Seven strictly correlated electrons in a row of three model atoms

On a continuous line, the density ρ is a sum of normalized peaks, with weights 2 for exp(−|x|), 2 for exp(−3|x − 2|) and 3 for exp(−|x − 5|). Pairs at distance d repel with w = 1/d. V is the least mean repulsion of any plan, a joint distribution of the seven positions with density ρ.

Bounds on the repulsion are rounded outwards (lower ones down, upper ones up). Gaps come from the printed numbers.

Let N(x) be the mean number to the left of x. For falling, convex w, Seidl's plan is optimal (Colombo, De Pascale and Di Marino): draw t uniformly from (0, 1), and put the electrons where N(x) = t, t + 1, t + 2, t + 3, t + 4, t + 5 and t + 6. It keeps the count in every interval as steady as whole numbers allow. Here the electrons' territories meet at x = −0.01, 1.45, 2.02, 2.77, 4.60 and 5.41.

To bound its energy, cut t into K equal slices. Since w is convex, a pair's mean repulsion in a slice is at least w at its mean distance (Jensen), and at most the chord of w there, drawn across all distances that the positions' ranges allow (w at the least, if they are unbounded). For K = 5, with the chords from unrounded positions:
t | ranges of the positions | mean positions | repulsion ≥ | ≤
0 to 0.2 | −∞ to −1.62, −0.01 to 0.20, 1.45 to 1.64, 2.02 to 2.09, 2.77 to 3.25, 4.60 to 4.78, 5.41 to 5.63 | −2.62, 0.09, 1.55, 2.05, 3.00, 4.70, 5.52 | 10.38 | 11.29
0.2 to 0.4 | −1.62 to −0.93, 0.20 to 0.47, 1.64 to 1.78, 2.09 to 2.18, 3.25 to 3.75, 4.78 to 4.94, 5.63 to 5.92 | −1.233, 0.330, 1.712, 2.136, 3.511, 4.862, 5.770 | 10.92 | 11.39
0.4 to 0.6 | −0.93 to −0.52, 0.47 to 0.80, 1.78 to 1.88, 2.18 to 2.30, 3.75 to 4.11, 4.94 to 5.07, 5.92 to 6.33 | −0.711, 0.628, 1.827, 2.241, 3.940, 5.005, 6.110 | 11.13 | 11.58
0.6 to 0.8 | −0.52 to −0.23, 0.80 to 1.16, 1.88 to 1.95, 2.30 to 2.48, 4.11 to 4.39, 5.07 to 5.23, 6.33 to 7.02 | −0.37, 0.98, 1.92, 2.39, 4.26, 5.15, 6.63 | 11.00 | 11.48
0.8 to 1 | −0.23 to −0.01, 1.16 to 1.45, 1.95 to 2.02, 2.48 to 2.77, 4.39 to 4.60, 5.23 to 5.41, 7.02 to ∞ | −0.1194, 1.3144, 1.9871, 2.6118, 4.5001, 5.3161, 8.0194 | 10.46 | 11.38

Averaging over the slices, with the last upper bound standing for V in gap/V:
K | V ≥ | V ≤ | gap/V | time
1 | 10.2 | no bound | – | 0.02 s
2 | 10.5 | 15.0 | 42% | 0.02 s
5 | 10.778 | 11.424 | 6.0% | 0.05 s
20 | 10.827 | 10.879 | 0.48% | 0.2 s
100 | 10.8314 | 10.8352 | 0.035% | 0.8 s
500 | 10.83177 | 10.83215 | 0.0035% | 4 s

The dual certificate is the Kantorovich potential u, whose slope at x is the leftward force from the other electrons when one is at x. With u(−∞) = 0, uncertified and from unrounded positions:
x | ρ | N(x) | the others | u′ | u
−4 | 0.019 | 0.019 | 0.0, 1.5, 2.0, 2.8, 4.6, 5.4 | 0.17 | 0.97
−3 | 0.050 | 0.050 | 0.0, 1.5, 2.0, 2.9, 4.7, 5.5 | 0.26 | 1.18
−2 | 0.14 | 0.137 | 0.1, 1.6, 2.1, 3.1, 4.7, 5.6 | 0.44 | 1.51
−1 | 0.37 | 0.372 | 0.4, 1.8, 2.2, 3.7, 4.9, 5.9 | 0.82 | 2.12
0 | 1.0 | 1.013 | −4.4, 1.5, 2.0, 2.8, 4.6, 5.4 | 0.87 | 3.06
1 | 0.54 | 1.709 | −0.4, 1.9, 2.4, 4.3, 5.2, 6.6 | 1.34 | 3.82
2 | 3.2 | 2.939 | −0.1, 1.4, 2.7, 4.5, 5.4, 8.2 | −0.25 | 7.17
3 | 0.40 | 4.103 | −2.3, 0.1, 1.6, 2.1, 4.7, 5.5 | −1.25 | 3.74
4 | 0.58 | 4.531 | −0.6, 0.7, 1.8, 2.3, 5.0, 6.2 | 0.48 | 3.45
5 | 1.5 | 5.493 | −0.7, 0.6, 1.8, 2.2, 3.9, 6.1 | −0.35 | 4.15
6 | 0.55 | 6.446 | −0.8, 0.5, 1.8, 2.2, 3.8, 5.0 | −1.33 | 2.66
7 | 0.20 | 6.796 | −0.2, 1.2, 2.0, 2.5, 4.4, 5.2 | −0.60 | 1.75
8 | 0.075 | 6.925 | −0.1, 1.4, 2.0, 2.6, 4.5, 5.3 | −0.32 | 1.31
9 | 0.028 | 6.972 | 0.0, 1.4, 2.0, 2.7, 4.6, 5.4 | −0.20 | 1.05
10 | 0.010 | 6.990 | 0.0, 1.4, 2.0, 2.8, 4.6, 5.4 | −0.14 | 0.88

Moving the peaks, with their shapes fixed (K = 200):
centres | V ≥ | V ≤
0, 1, 2.5 | 17.2846 | 17.2863
0, 1.5, 3.75 | 13.2539 | 13.2554
0, 3, 7.5 | 8.3429 | 8.3441
0, 4, 10 | 7.1783 | 7.1795